An infinite chain of crossed dimers of Cl, with a cell of 6.4 bohr and model ions

The chain runs along x with period a = 6.4 bohr, and each cell holds Cl at ±(0, 2.2, 0), ±(1/2, 0, 2.2), given as (x/a, y, z) with y and z in bohr. The atoms are clamped model ions, with Z = 7, r_c = 0.74 for Cl. They repel as point charges, and attract an electron by −Z[erf(2r/r_c + 2) + erf(2r/r_c − 2)]/2r. Electrons, N = 28 per cell, move in all of three-dimensional space with kinetic energy p²/2 and repulsion 1/r (atomic units). Bound the ground-state energy per cell, e, in the limit of long periodic supercells. Then do the same for a second geometry (dimerized chain), with N = 14. That chain runs along x with period a = 8.6 bohr, and each cell holds Cl at ±(0.225, 0, 0), given as (x/a, y, z) with y and z in bohr.

Bounds are rounded outwards (lower ones down, upper ones up). Gaps, percentages and bounds on energy differences come from the printed numbers.

From below. Replace the repulsion by erf(r/s)/r with s = 1.3, which is smaller and has a positive Fourier transform. Its energy then lies above its tangent at any reference charge (Onsager). Neutralize each ion by Gaussian clouds ∝ exp(−r²/w²), with the charges 7 (w = 1.6). The electrons become independent, and a cloud of charge q adds q erf(r/√(w² + s²))/r to its ion's potential, which makes it short-ranged:

r | 0.4 | 0.8 | 2 | 4
Cl | 2.1 | −1.5 | −0.60 | −0.011

The constants per cell are −N/(s√π) = −12.152 for the electrons' self-energy, −42.375 for the clouds', and 1.766 from the leftover repulsions Σqq′ erfc(d/√(w² + w′² + s²))/d between sites at distance d. They come from these pairs, at unrounded d:

pair | d | number per cell | energy
Cl–Cl | 4.400 | 2 | 0.381
Cl–Cl | 4.463 | 8 | 1.368
Cl–Cl | 6.400 | 4 | 0.016
others | – | – | 0.0006

Neumann walls can only lower the levels, so cut space at a centred tube of cross-section 14 × 14. Outside it the potential exceeds −0.0015, so nothing there lies below the Fermi level, −0.101. Each screened ion's potential is negative from the walls on, so adding its mirror images lowers the potential inside and makes it periodic. Those bands are certified with 4351 cosine and plane waves, where a Schur complement for the others costs 0.070, and on 15 k-points, where concavity in k costs 0.015. With both allowances they sum to at least −12.102, and the occupied ones, with all but the farthest waves' part of that complement, are:

band | parity | near k = 0 | sampled range | electrons | energy
1 | even in y, even in z | −0.996 | −0.996 to −0.904 | 2 | −1.930
2 | even in y, even in z | −0.755 | −0.904 to −0.755 | 2 | −1.631
3 | odd in y, even in z | −0.817 | −0.817 to −0.801 | 2 | −1.619
4 | even in y, odd in z | −0.817 | −0.817 to −0.801 | 2 | −1.619
5 | even in y, even in z | −0.435 | −0.435 to −0.401 | 2 | −0.849
6 | even in y, odd in z | −0.267 | −0.415 to −0.267 | 2 | −0.707
7 | odd in y, even in z | −0.267 | −0.415 to −0.267 | 2 | −0.707
8 | even in y, even in z | −0.391 | −0.401 to −0.388 | 2 | −0.782
9 | odd in y, odd in z | −0.324 | −0.324 to −0.228 | 2 | −0.582
10 | even in y, even in z | −0.290 | −0.290 to −0.155 | 2 | −0.439
11 | odd in y, odd in z | −0.063 | −0.227 to −0.063 | 1.2 | −0.201
12 | odd in y, even in z | −0.222 | −0.222 to −0.135 | 2 | −0.335
13 | even in y, odd in z | −0.222 | −0.222 to −0.135 | 2 | −0.335
14 | even in y, even in z | −0.048 | −0.155 to −0.048 | 1.2 | −0.155
15 | odd in y, even in z | −0.129 | −0.129 to −0.049 | 0.8 | −0.095
16 | even in y, odd in z | −0.129 | −0.129 to −0.049 | 0.8 | −0.095
The energies total −12.081. Concavity, the farthest waves and rounding take off another 0.021.

From above. Take Bloch orbitals that vanish on the walls (3878 waves, periodic parts frozen around each of 5 k-points). Confining the electric field to the tube can only raise its energy (Thomson), which bounds the electrostatics by an Ewald sum over mirror images, whose cores only repel. The freezing damps exchange at separation r by no more than a factor 1 − (r/17)², and what lies beyond is negative and dropped.

trial state | kinetic | ions and Hartree ≤ | exchange ≤ | e ≤ | time
unpolarized | 19.872 | −64.953 | −9.840 | −54.92 | 17 s

The lower bound depends on the clouds as follows, each with its own s. The sums list the three constants in the order above, and gaps are relative to the trial state's exchange energy.

clouds | s | constants + bands | e ≥ | gap to −54.92, over 9.840 | time
points (w = 0) | 2 | −7.899 − 55.291 + 0.182 − 10.078 | −73.09 | 185% | 8 s
7 (w = 1.6) | 1.3 | −12.152 − 42.375 + 1.766 − 12.102 | −64.87 | 101% | 8 s

At fixed clouds, s trades two losses, measured here in the best trial state: the dropped repulsion erfc(r/s)/r, mirror images included, and the energy of the density's fluctuations about its mean.

s | dropped repulsion | fluctuations | constants + bands | e ≥
0.59 | 0.925 | 17.7 | −26.775 − 47.289 + 0.787 − 3.205 | −76.49
0.91 | 2.25 | 9.12 | −17.360 − 45.341 + 1.093 − 5.698 | −67.31
1.3 | 4.70 | 4.94 | −12.152 − 42.375 + 1.766 − 12.102 | −64.87
1.6 | 7.16 | 3.37 | −9.873 − 39.903 + 2.585 − 18.947 | −66.14
2 | 11.1 | 2.20 | −7.899 − 36.617 + 4.183 − 29.445 | −69.78

The walls can also be moved in. The spreads are the electrons' uncertified rms y and z.

tube | potential outside ≥ | e ≥ (Neumann) | spread | e ≤ (Dirichlet) | spread
10 × 10 | −0.14 | −65.29 | some at the floor | −54.26 | 1.90, 1.86
12 × 12 | −0.017 | −64.92 | 1.93, 1.93 | −54.82 | 1.93, 1.93
14 × 14 | −0.0015 | −64.87 | 1.91, 1.91 | −54.92 | 1.96, 1.96

So −64.87 ≤ e ≤ −54.92, a gap of 0.355 per electron. Per cell it is 101% of the trial exchange energy and 18% of the upper bound's size. Narrowing the tube to 10 × 10 costs 0.42 below and 0.66 above, and there the proved floor outside, which is not sharp, limits the Fermi level. At s = 1.3 the two losses make up 47.2% and 49.6% of the gap, and the band sum's allowances 0.9%, which leaves 2.3% for the rest.

The second chain. With s = 1.3 and the clouds 7 (w = 1.6), the pair terms include 0.455 from 1 Cl–Cl at 3.870 and 0.107 from 1 Cl–Cl at 4.730. In a tube of 9 × 9, the floor outside is −0.0063 and the bands fill to −0.135:

band | parity | near k = 0 | sampled range | electrons | energy
1 | even in y, even in z | −0.901 | −0.901 to −0.883 | 2 | −1.786
2 | even in y, even in z | −0.729 | −0.777 to −0.729 | 2 | −1.505
3 | even in y, even in z | −0.427 | −0.427 to −0.288 | 2 | −0.733
4 | odd in y, even in z | −0.275 | −0.275 to −0.250 | 2 | −0.529
5 | even in y, odd in z | −0.275 | −0.275 to −0.250 | 2 | −0.529
6 | odd in y, even in z | −0.135 | −0.187 to −0.135 | 1.91 | −0.307
7 | even in y, odd in z | −0.135 | −0.187 to −0.135 | 1.91 | −0.307
8 | even in y, even in z | 0.025 | −0.146 to 0.029 | 0.18 | −0.027
The energies total −5.723. Concavity, the farthest waves and rounding take off another 0.008.

trial state | kinetic | ions and Hartree ≤ | exchange ≤ | e ≤ | time
unpolarized | 9.687 | −32.423 | −4.979 | −27.71 | 4 s

clouds | s | constants + bands | e ≥ | gap to −27.71, over 4.979 | time
points (w = 0) | 2.1 | −3.761 − 26.329 + 0.131 − 6.298 | −36.26 | 172% | 4 s
7 (w = 1.6) | 1.3 | −6.076 − 21.187 + 0.562 − 5.731 | −32.44 | 95% | 3 s
3.8 (w = 1.5) + 3.2 (w = 1.7) | 1.3 | −6.076 − 21.277 + 0.558 − 5.636 | −32.44 | 95% | 5 s

s | dropped repulsion | fluctuations | constants + bands | e ≥
0.59 | 0.442 | 8.79 | −13.388 − 23.645 + 0.288 − 1.558 | −38.31
0.91 | 1.06 | 4.48 | −8.680 − 22.671 + 0.377 − 2.746 | −33.72
1.3 | 2.14 | 2.39 | −6.076 − 21.187 + 0.562 − 5.731 | −32.44
1.6 | 3.17 | 1.60 | −4.937 − 19.951 + 0.775 − 8.721 | −32.84
2 | 4.72 | 1.02 | −3.949 − 18.309 + 1.163 − 13.074 | −34.17

tube | potential outside ≥ | e ≥ (Neumann) | spread | e ≤ (Dirichlet) | spread
5 × 5 | −0.49 | −35.11 | some at the floor | −25.50 | 0.919, 0.954
7 × 7 | −0.066 | −32.61 | 1.19, 1.19 | −27.46 | 1.10, 1.10
9 × 9 | −0.0063 | −32.44 | 1.17, 1.17 | −27.71 | 1.16, 1.16

So −32.44 ≤ e ≤ −27.71, a gap of 0.338 per electron. Per atom (4 in the first cell and 2 in the second), the second energy minus the first lies between −2.49 and 2.37, though the upper bounds alone differ by −0.13.